When does the finite-range well r²(1 − r⁶) first bind in the s wave? Pointwise and averaged bounds

Take H = −∇² − g v(r) (ħ = 1, mass ½) in the continuum in three dimensions, with v(r) = r²(1 − r⁶) for r < 1 and v = 0 beyond. Bound states with ℓ = 0 appear at g = g₁, g₂, …. Write the radial function at zero energy as f, and bound g₁ by iterating from f₀ = 1 − r²/3. Compare the start 1 − r⁴/5, and the case of ℓ = 1.

Bounds are rounded outwards (lower ones down, upper ones up), and Temple's parameter ρ is rounded down. Errors and gaps come from the printed numbers.

Let h = Gf be the bounded solution of −h″ − 2h′/r = v f on r ≤ 1 with h′(1) = −h(1), which joins on to the radial function 1/r outside. G has a positive kernel and eigenvalues 1/gⱼ, so g₁ lies between the extremes of f/Gf for any positive f (Collatz–Wielandt). Put fₙ₊₁ = Gfₙ.

v f₀ = r² − r⁴/3 − r⁸ + r¹⁰/3
f₁ = 11/90 − r⁴/20 + r⁶/126 + r¹⁰/110 − r¹²/468
f₀/f₁ has an interior minimum just above 7.505 at r ≈ 0.74, and has its maximum 1/(11/90) = 90/11 ≈ 8.1818 at r = 0.
v f₁ = 11r²/90 − r⁶/20 − 4r⁸/35 + 13r¹²/220 − 11r¹⁴/1092 − r¹⁸/110 + r²⁰/468
f₂ = 25803/1601600 − 11r⁴/1800 + r⁸/1440 + 2r¹⁰/1925 − 13r¹⁴/46200 + 11r¹⁶/297024 + r²⁰/46200 − r²²/236808
f₁/f₂ has an interior minimum just above 7.5699 at r ≈ 0.80, and has its maximum (11/90)/(25803/1601600) = 1761760/232227 ≈ 7.5864 at r = 0.

G is symmetric, so aᵢ₊ⱼ = ∫₀¹ r² v fᵢ fⱼ dr depends only on i + j, and each aₖ/aₖ₊₁ is a Rayleigh quotient above g₁.
a₀ = 1/5 − 2/21 + 1/81 − 1/11 + 2/39 − 1/135 = 28408/405405 ≈ 0.07007314
a₁ ≈ 0.00925291905, a₀/a₁ ≈ 7.573084
a₂ ≈ 0.00122196293, a₁/a₂ ≈ 7.572177
a₃ ≈ 0.000161376047, a₂/a₃ ≈ 7.572146
a₄ ≈ 0.0000213118032, a₃/a₄ ≈ 7.572144

Temple's inequality needs a number ρ ≤ g₂. Here Tr G = ∫₀¹ r v dr = 3/20 = 0.15, so g₁ ≤ a₁/a₂ ≤ 7.573 gives g₂ ≥ 1/(3/20 − 1/7.573) ≥ 55.7. With ρ = 55.7, g₁ ≥ (ρaₖ₊₁ − aₖ)/(ρaₖ₊₂ − aₖ₊₁) if the numerator is positive, and k = 0 gives about 0.4453145/0.05881042. The row for fₙ gives the extremes of fₙ₋₁/fₙ, and then Temple's lower and Rayleigh's upper bound from the unrounded moments up to a₂ₙ, each pair with its relative gap.

iterate | least ratio | greatest | gap/g₁ | Temple | Rayleigh | gap/g₁
f₁ | 7.505 | 8.19 | 9.0% | 7.57203 | 7.572177 | 0.0019%
f₂ | 7.5699 | 7.587 | 0.23% | 7.57214396 | 7.572144186 | 3.0×10⁻⁶%

A validated node count gives 7.572144098 < g₁ < 7.572144099, and g₂ ≈ 112.8. Measured from the middle of that interval, the last step divided the least ratio's error by 30 and Rayleigh's by 380.

Starting instead from f₀ = 1 − r⁴/5:
v f₀ = r² − r⁶/5 − r⁸ + r¹²/5
f₁ = 39/280 − r⁴/20 + r⁸/360 + r¹⁰/110 − r¹⁴/1050
f₀/f₁ has its minimum 1/(39/280) = 280/39 ≈ 7.1795 at r = 0, and has its maximum (4/5)/(248/2475) = 495/62 ≈ 7.9839 at r = 1. Indeed f₀ − (280/39)f₁ = r⁴(3069 − 385r⁴ − 1260r⁶ + 132r¹⁰)/19305 ≥ 0.
v f₁ = 39r²/280 − r⁶/20 − 39r⁸/280 + r¹⁰/360 + 13r¹²/220 − 47r¹⁶/12600 − r¹⁸/110 + r²²/1050
f₂ = 92173/4989600 − 39r⁴/5600 + r⁸/1440 + 39r¹⁰/30800 − r¹²/56160 − 13r¹⁴/46200 + 47r¹⁸/4309200 + r²⁰/46200 − r²⁴/630000
f₁/f₂ has its minimum (39/280)/(92173/4989600) = 694980/92173 ≈ 7.5400 at r = 0, and has its maximum (248/2475)/(1412288/106981875) = 1339975/176536 ≈ 7.5904 at r = 1.
a₀ = 1/5 − 2/45 − 1/11 + 1/325 + 2/75 − 1/475 = 56416/611325 ≈ 0.09228479
a₁ ≈ 0.012176231, a₀/a₁ ≈ 7.579093
a₂ ≈ 0.0016079366, a₁/a₂ ≈ 7.572582
So a₁/a₂ gives g₁ ≤ 7.57259, an error of 0.0059% instead of 0.00043%, and f₁/f₂ lies between 7.539 and 7.591, a gap of 0.69% instead of 0.23%.

For ℓ = 1, the radial function is r f, −h″ − 4h′/r = v f with h′(1) = −3h(1), and aᵢ₊ⱼ = ∫₀¹ r⁴ v fᵢ fⱼ dr. From f₀ = 1 − 3r²/5:
v f₀ = r² − 3r⁴/5 − r⁸ + 3r¹⁰/5
f₁ = 1/30 − r⁴/28 + r⁶/90 + r¹⁰/130 − r¹²/300
f₀/f₁ has an interior minimum just above 26.7 at r ≈ 0.63, and has its maximum (2/5)/(268/20475) = 4095/134 ≈ 30.560 at r = 1.
v f₁ = r²/30 − r⁶/28 − r⁸/45 + 79r¹²/1820 − 13r¹⁴/900 − r¹⁸/130 + r²⁰/300
f₂ = 24293/20180160 − r⁴/840 + r⁸/2464 + r¹⁰/5850 − 79r¹⁴/433160 + 13r¹⁶/273600 + r²⁰/59800 − r²²/165000
f₁/f₂ has an interior minimum just above 27.65 at r ≈ 0.49, and has its maximum (268/20475)/(1499152/3217685625) = 136879325/4872244 ≈ 28.094 at r = 1.
a₀ = 1/7 − 2/15 + 9/275 − 1/13 + 2/25 − 9/425 = 30824/1276275 ≈ 0.02415153
a₁ ≈ 0.000865253594, a₀/a₁ ≈ 27.91267
a₂ ≈ 0.0000310431846, a₁/a₂ ≈ 27.87258
a₃ ≈ 1.11394915×10⁻⁶, a₂/a₃ ≈ 27.86769
a₄ ≈ 3.99738199×10⁻⁸, a₃/a₄ ≈ 27.86697
Tr G = 1/20 = 0.05 and g₁ ≤ a₁/a₂ ≤ 27.88 allow ρ = 70.7. Temple's quotient at f₂ is about 0.000047713021/(1.7121999×10⁻⁶), so the moments give 27.86650 ≤ g₁ ≤ 27.86697, while f₁/f₂ lies between 27.65 and 28.10. These gaps are 0.0017% and 1.6% of the node count's g₁ ≈ 27.8668.